Umbrella motion of the chloromethyl anion

Let x measure the pyramidal distortion at C in the chloromethyl anion (SMILES [CH2-]Cl), as mass-weighted distance from planarity along a relaxed path, in units of 1 √u Å. In cm⁻¹, on the whole line,

H = −16.9 d²/dx² + V, V = −9763x² + 4313x⁴.

V was fitted to CCSD(T)/def2-TZVPPD energies for |x| ≤ 1.3 (rms error 200 cm⁻¹); the rounded numbers define H. Bound the lowest even and odd levels, E₀ and E₁, and their difference δ. All claims are about this model, not about experiment.

Bounds, including derived ones and any figure marked "at most", are rounded outwards (lower ones down, upper ones up). Ratios and the percentage come from the printed numbers.

V has minima of −5524.9 at x = ±1.064, with harmonic quantum 1149. A tangent to V as a function of x² is an oscillator that lies under it:

V ≈ −5528.7 + 3.3572x² + 4313(x² − 1.1322)².

Dropping the last term gives E₀ ≥ −5522, from −5528.7 + √(16.9·3.3572). That falls short of the best upper bound below by 99% of the zero-point energy, 566.7. The tangent at x² = 1.135 gives E₁ ≥ −5492, from −5556.1 + 3√(16.9·27.51).

Bazley and Fox keep part of what was dropped: R² ≥ RPR for any projector P. For that take

V = −20874.92 + 9214.2x² + 4313(x² − 2.2)².

Its oscillator has states |n⟩ at −20874.92 + 394.614(2n + 1), and R = x² − 2.2 has ⟨n|R|n⟩ = 0.02141(2n + 1) − 2.2 and ⟨n + 2|R|n⟩ = 0.02141√((n + 1)(n + 2)). The rest of V is 4313R². With P on the first N states of a given parity, only finitely many levels move. For N = 1, R|0⟩ = −2.179|0⟩ + 0.03028|2⟩, so the even block is

[−10, −285; −285, −18898],

with lowest eigenvalue at least −18903; the first unmoved even level is −17320. The smaller of the two bounds E₀, and is still below the tangent bound. Upper ends in the table are Ritz values in the same N + 1 states.

The width, and δ, are taken from the bounds on E₀ and E₁ before rounding.

N | E₀ | width of E₀ | δ | time
1 | [−18903, −551] | 18000 | ≤ 18000 | 9 ms
5 | [−12611, −3618] | 9000 | ≤ 8800 | 10 ms
10 | [−5108, −4946] | 160 | ≤ 160 | 20 ms
15 | [−4958.1890, −4958.1870] | 0.0019 | ≤ 0.0020 | 20 ms
20 | [−4958.187123, −4958.187122] | 1.3×10⁻⁷ | [0.3×10⁻⁷, 2.4×10⁻⁷] | 30 ms
25 | [−4958.187123, −4958.187122] | 1.1×10⁻¹¹ | [1.12267×10⁻⁷, 1.12280×10⁻⁷] | 40 ms
30 | [−4958.187123, −4958.187122] | 3.0×10⁻¹⁵ | [1.12269×10⁻⁷, 1.12270×10⁻⁷] | 50 ms

The two brackets separate at N = 20. At N = 10 the lower bound on E₀ is off by at most 150 and the upper one by at most 13. The last row also gives E₂ in [−3857.4450, −3857.4449] and E₃ in [−3857.4450, −3857.4449]. Since E₀ < V(0) = 0, the ground state of the chloromethyl anion dips at planarity; the higher eigenvalues of the last row's matrices show that exactly 12 levels lie below the barrier. The splitting is 3.3657 to 3.3658 kHz. The semiclassical estimate 1149·exp(−21.918)/√(eπ) = 1.19×10⁻⁷, with the barrier integral at the harmonic level, is 1.06 times δ.

With the same V and other masses, and R chosen afresh for each:

change | kinetic coefficient | N | E₀ | δ | lower end/1.12269×10⁻⁷
D for H throughout | 11.2 | 35 | [−5062.37, −5062.36] | [2.9180×10⁻¹⁰, 2.9181×10⁻¹⁰] | 0.00260
T for H throughout | 9.06 | 40 | [−5108.43, −5108.42] | [8.1883×10⁻¹², 8.1884×10⁻¹²] | 7.29×10⁻⁵

Gaps and ratios use the printed bounds unless stated. Intermediate decimals and uncertified values are each rounded from full precision. The final bounds are the row N = 30, and the worked block is the row N = 1.